Overlapping pair projectors on a graph of six sites and nine bonds

Each site has d states, and Pᵢⱼ projects two sites on the pair state (i,j) = Σₖ|kk⟩/√d. Enclose the lowest eigenvalue E₀ of
  (a) H = −2P₁₂ − 2P₁₃ − 2P₂₃ − 3P₂₄ − 2P₂₅ − 2P₂₆ − 2P₃₄ − 3P₃₅ − 2P₃₆, with d = 4
  (b) H = −4P₁₂ − 3P₁₃ − 4P₂₃ − 4P₂₄ − 4P₂₅ − 4P₂₆ − 3P₃₄ − 3P₃₅ − 3P₃₆, with d = 3
  (c) H = −P₁₂ − P₁₃ − P₂₃ − 2P₂₄ − P₂₅ − 2P₂₆ − P₃₄ − P₃₅ − P₃₆, with d = 5

Bounds, including intermediate ones, are rounded outwards (lower ones down, upper ones up). Percentages come from the rounded numbers as printed.

(a) Giving each term its own lowest eigenvalue, E₀ ≥ −20. Two projectors that share a site obey PP′P = P/d², so their ranges overlap by 1/d. Divide each bond's coupling into weights w for its two ends. Around one site, Σ wP is then at most the top eigenvalue of the Gram matrix with diagonal w and other entries √(ww′)/d. That matrix is diagonal plus rank one, so a number λ, no less than any w, is at least that eigenvalue if Σ w/(dλ − (d − 1)w) ≤ 1. Split −H into the left sides of
  2P₁₂ + P₂₃ + 3P₂₄ + 2P₂₅ + 2P₂₆ ≤ 4.24, as 2/10.96 + 1/13.96 + 3/7.96 + 2/10.96 + 2/10.96 ≤ 0.9960
  2P₁₃ + P₂₃ + 2P₃₄ + 3P₃₅ + 2P₃₆ ≤ 4.24, as 2/10.96 + 1/13.96 + 2/10.96 + 3/7.96 + 2/10.96 ≤ 0.9960
So E₀ ≥ −8.48.

For an upper bound, take 2a + b + c with a = (1,6)(2,4)(3,5), b = (1,6)(2,5)(3,4), c = (1,2)(3,5)(4,6). Two such products, drawn together, form loops, and overlap by d^(loops − pairs). Pᵢⱼ multiplies that by 1 if i and j are an odd number of steps apart on a loop, by 1/d if an even number, and by 1/d² if on different loops. So
  ⟨a|H|a⟩ = −(6 + 14/16) = −55/8
  ⟨a|b⟩ = 1/4, ⟨a|H|b⟩ = −(1/4)(10 + 2/4 + 8/16) = −11/4
  ⟨a|c⟩ = 1/4, ⟨a|H|c⟩ = −(1/4)(8 + 2/4 + 10/16) = −73/32
  ⟨b|H|b⟩ = −(4 + 16/16) = −5
  ⟨b|c⟩ = 1/16, ⟨b|H|c⟩ = −(1/16)(14 + 6/4) = −31/32
  ⟨c|H|c⟩ = −(5 + 15/16) = −95/16
and ⟨H⟩ = [4·(−55/8) + 4·(−11/4) + 4·(−73/32) − 5 + 2·(−31/32) − 95/16]/[4 + 4·(1/4) + 4·(1/4) + 1 + 2·(1/16) + 1] = −484/65 ≤ −7.4461.

Hence −8.48 ≤ E₀ ≤ −7.4461, a gap of 17% of the trial energy's depth below the spectrum's mean (at −5/4). Numerically (uncertified) E₀ ≈ −8.4207, so the upper bound has 94% of the slack.

(b) Term by term, E₀ ≥ −32. Split −H into the left sides of
  4P₁₂ + (5/2)P₂₃ + 4P₂₄ + 4P₂₅ + 4P₂₆ ≤ 8.72, as 4/18.16 + 2.5/21.16 + 4/18.16 + 4/18.16 + 4/18.16 ≤ 0.9993
  3P₁₃ + (3/2)P₂₃ + 3P₃₄ + 3P₃₅ + 3P₃₆ ≤ 6.41, as 3/13.23 + 1.5/16.23 + 3/13.23 + 3/13.23 + 3/13.23 ≤ 0.9995
So E₀ ≥ −15.13.

For an upper bound, take a + b + c with a = (1,2)(3,4)(5,6), b = (1,3)(2,4)(5,6), c = (1,4)(2,5)(3,6). So
  ⟨a|H|a⟩ = −(7 + 25/9) = −88/9
  ⟨a|b⟩ = 1/3, ⟨a|H|b⟩ = −(1/3)(14 + 4/3 + 14/9) = −152/27
  ⟨a|c⟩ = 1/9, ⟨a|H|c⟩ = −(1/9)(18 + 14/3) = −68/27
  ⟨b|H|b⟩ = −(7 + 25/9) = −88/9
  ⟨b|c⟩ = 1/9, ⟨b|H|c⟩ = −(1/9)(18 + 14/3) = −68/27
  ⟨c|H|c⟩ = −(7 + 25/9) = −88/9
and ⟨H⟩ = [−88/9 + 2·(−152/27) + 2·(−68/27) − 88/9 + 2·(−68/27) − 88/9]/[1 + 2·(1/3) + 2·(1/9) + 1 + 2·(1/9) + 1] = −456/37 ≤ −12.3243.

Hence −15.13 ≤ E₀ ≤ −12.3243, a gap of 32% of the trial energy's depth below the spectrum's mean (at −32/9). Numerically E₀ ≈ −15.1192, so the upper bound has over 99% of the slack.

(c) Term by term, E₀ ≥ −11. Split −H into the left sides of
  P₁₂ + (1/2)P₂₃ + 2P₂₄ + P₂₅ + 2P₂₆ ≤ 2.68, as 1/9.4 + 0.5/11.4 + 2/5.4 + 1/9.4 + 2/5.4 ≤ 0.9974
  P₁₃ + (1/2)P₂₃ + P₃₄ + P₃₅ + P₃₆ ≤ 1.67, as 1/4.35 + 0.5/6.35 + 1/4.35 + 1/4.35 + 1/4.35 ≤ 0.9983
So E₀ ≥ −4.35.

For an upper bound, take a + b + c with a = (1,3)(2,4)(5,6), b = (1,3)(2,6)(4,5), c = (1,5)(2,4)(3,6). So
  ⟨a|H|a⟩ = −(3 + 8/25) = −83/25
  ⟨a|b⟩ = 1/5, ⟨a|H|b⟩ = −(1/5)(5 + 1/5 + 5/25) = −27/25
  ⟨a|c⟩ = 1/5, ⟨a|H|c⟩ = −(1/5)(4 + 1/5 + 6/25) = −111/125
  ⟨b|H|b⟩ = −(3 + 8/25) = −83/25
  ⟨b|c⟩ = 1/25, ⟨b|H|c⟩ = −(1/25)(8 + 3/5) = −43/125
  ⟨c|H|c⟩ = −(3 + 8/25) = −83/25
and ⟨H⟩ = [−83/25 + 2·(−27/25) + 2·(−111/125) − 83/25 + 2·(−43/125) − 83/25]/[1 + 2·(1/5) + 2·(1/5) + 1 + 2·(1/25) + 1] = −1823/485 ≤ −3.7587.

Hence −4.35 ≤ E₀ ≤ −3.7587, a gap of 18% of the trial energy's depth below the spectrum's mean (at −11/25).